Ground-state bootstrap of coupled anharmonic modes

On the whole of ℝ³, with ħ = 1, H = ½(p_x² + p_y² + p_z²) + V and
  V = −0.5x² + 0.1x⁴ − 0.5y² + y⁴ + 0.5z² + 0.25z⁴ − xyz − 0.1xz.
Bound the ground energy E₀ on both sides.

Bounds, including derived ones, are rounded outwards (lower ones down, upper ones up). Widths and growth factors come from the printed numbers.

The ground state is invariant under (x, z) → (−x, −z). The partial derivatives of V are
  V_x = 0.4x³ − yz − x − 0.1z
  V_y = 4y³ − xz − y
  V_z = z³ − xy − 0.1x + z
Stationarity, ⟨[H, O]⟩ = 0, gives
  O = xp_x: ⟨p_x²⟩ = 0.4⟨x⁴⟩ − ⟨xyz⟩ − ⟨x²⟩ − 0.1⟨xz⟩
  O = yp_y: ⟨p_y²⟩ = 4⟨y⁴⟩ − ⟨xyz⟩ − ⟨y²⟩
  O = zp_z: ⟨p_z²⟩ = ⟨z⁴⟩ − ⟨xyz⟩ − 0.1⟨xz⟩ + ⟨z²⟩
  O = p_y: 4⟨y³⟩ − ⟨xz⟩ − ⟨y⟩ = 0
  O = xp_z − zp_x: −0.4⟨x³z⟩ + ⟨xz³⟩ − ⟨x²y⟩ + ⟨yz²⟩ − 0.1⟨x²⟩ + 2⟨xz⟩ + 0.1⟨z²⟩ = 0
So E₀ = ⟨ε⟩, with ε = 0.3x⁴ + 3y⁴ + 0.75z⁴ − 2.5xyz − x² − 0.2xz − y² + z².

Every state has ⟨O†O⟩ ≥ 0, and the ground state also has ⟨O†[H, O]⟩ ≥ 0, as O cannot lower its energy. For O = ∂_x + W, with a polynomial W, these are ⟨P⟩ ≥ 0 and ⟨N⟩ ≥ 0, where
  P = xV_x + W² − W_x, N = ½V_xx − 2WV_x + 0.5|∇W|², and likewise in the other variables.

From below:
  O = ∂_x + 0.3x − 0.4yz: P₁ = 0.4x⁴ + 0.16y²z² − 1.24xyz − 0.91x² − 0.1xz − 0.3
  O = ∂_y + 0.1 + 1.1y − 0.4xz + 0.1y² − 0.1z²: P₂ = 0.16x²z² − 0.08xy²z + 0.08xz³ + 4.01y⁴ − 0.02y²z² + 0.01z⁴ − 1.88xyz + 0.22y³ − 0.22yz² − 0.08xz + 0.23y² − 0.02z² + 0.02y − 1.09
  O = ∂_z + 1.1z − 0.4xy: P₃ = 0.16x²y² + z⁴ − 1.88xyz − 0.1xz + 2.21z² − 1.1
  ε − 0.5P₁ − 0.5P₂ − 0.5P₃ = 0.1x⁴ − 0.08x²y² − 0.08x²z² + 0.04xy²z − 0.04xz³ + 0.995y⁴ − 0.07y²z² + 0.245z⁴ − 0.11y³ + 0.11yz² − 0.545x² − 0.06xz − 1.115y² − 0.095z² − 0.01y + 1.245
This equals −0.33 + vᵀGv, where the positive pivots of G's Gaussian elimination show that it is a sum of squares:
  v = (z², y², xz, x², y, 1), G = [0.245, −0.035, −0.02, −0.05, 0.055, −0.0475; −0.035, 0.995, 0.02, −0.04, −0.055, −0.58; −0.02, 0.02, 0.02, 0, 0, −0.03; −0.05, −0.04, 0, 0.1, 0, −0.2725; 0.055, −0.055, 0, 0, 0.045, −0.005; −0.0475, −0.58, −0.03, −0.2725, −0.005, 1.575], pivots ≈ 0.25, 0.99, 0.018, 0.087, 0.028, 0.035
Hence E₀ ≥ −0.33.

From above:
  O = ∂_x + x: N₄ = −0.8x⁴ + 2xyz + 2.6x² + 0.2xz
  O = ∂_y + 3.2y: N₅ = −25.6y⁴ + 6.4xyz + 12.4y² + 4.62
  O = ∂_z + 2z: N₆ = −4z⁴ + 4xyz + 0.4xz − 2.5z² + 2.5
  −ε − 0.38N₄ − 0.13N₅ − 0.24N₆ − 0.01V_y = 0.004x⁴ + 0.328y⁴ + 0.21z⁴ − 0.052xyz − 0.04y³ + 0.012x² + 0.038xz − 0.612y² − 0.4z² + 0.01y − 1.2006
This equals −1.77 + Σ vᵀGv:
  v = (z², y², x², y, 1), G = [0.21, −0.0135, 0, 0.015, −0.208; −0.0135, 0.328, 0, −0.02, −0.31; 0, 0, 0.004, 0, −0.0085; 0.015, −0.02, 0, 0.008, 0.005; −0.208, −0.31, −0.0085, 0.005, 0.5694], pivots ≈ 0.21, 0.33, 0.0040, 0.0058, 0.025
  v = (yz, z, x), G = [0.027, −0.015, −0.026; −0.015, 0.016, 0.019; −0.026, 0.019, 0.029], pivots ≈ 0.027, 0.0077, 0.0013
Hence E₀ ≤ 1.77.

Give weight 1 to x, y and z and weight 2 to each momentum. Both conditions, for all O up to a total weight, and stationarity, for products of two such O, form a semidefinite program in the moments. Its least and greatest ⟨H⟩ bound E₀, and its duals are checked exactly. The width between the bounds is relative to the zero-point energy, E₀ − min V ≈ 2.32.

constraints | free moments | lower | upper | width | seconds
⟨V⟩ with position moments only | 18 | −1.4055 | none | — | 0.03
weight 2, without ⟨O†[H, O]⟩ ≥ 0 | 16 | −0.12 | none | — | 0.05
weight 2 (13 operators) | 24 | −0.12 | 1.69 | 0.78 | 0.07
weight 3 (32 operators) | 68 | 0.860 | 1.19 | 0.14 | 0.4
weight 4 (71 operators) | 135 | 0.9123 | 0.991 | 0.034 | 5
weight 5 (140 operators) | 274 | 0.913640 | 0.9207 | 0.0030 | 77

Trial states give E₀ ≤ 0.982 (Hartree product) and E₀ ≤ 0.913675 (24 oscillator states a variable). The bootstrap's upper bound passes the first at weight 5.

With constraints left out at weight 3, each bound's distance from the opposite end of the best interval, [0.913640, 0.913675], grows by the factor in brackets:

restriction | lower | upper
momenta appear in no product | 0.826 (×1.6) | 1.65 (×2.7)
⟨O†O⟩ only without momenta | −1.43 (×44) | 1.60 (×2.5)
⟨O†O⟩ only to weight 2 | −0.12 (×19) | 1.63 (×2.6)
no O of weight 3 acts on y | 0.51 (×7.5) | 1.51 (×2.2)
no O of weight 3 acts on z | 0.76 (×2.9) | 1.41 (×1.8)

The same constraints bound other means. The further columns are uncertified.

mean of | certified at weight 3 | a loose optimum at weight 2, without ⟨O†[H, O]⟩ ≥ 0 | Hartree product state
y | [−0.09, 0.22] | 0.041 | 0 within 10⁻⁴
x² | [1.0, 2.6] | 3.314 | 1.47
y² | [0.31, 0.49] | 0.75 | 0.33
z² | [0.37, 0.57] | 0.82 | 0.35
x²y² | [0.36, 1.37] | 2.48 | 0.48
y²z² | [0.12, 0.32] | 0.61 | 0.12
xz | [−0.11, 0.41] | 0.19 | 0 within 10⁻⁴
x⁴ | [3.4, 9.3] | 10.99 | 4.39
p_x² | [0.23, 0.69] | 0.13 | 0.28

The loose optimum has ⟨x⁴⟩/⟨x²⟩² = 1.00, while the true ratio is in [0.5, 9.3]. The variance of x is at least 1, so the dipole sum rule makes its polarizability at least 4 × 1² ≥ 4.000. The harmonic approximation min V + ½Σω, with min V ≈ −1.405 and ω ≈ 1.42, 2.13, 3.03, gives 1.885, which is provably too high.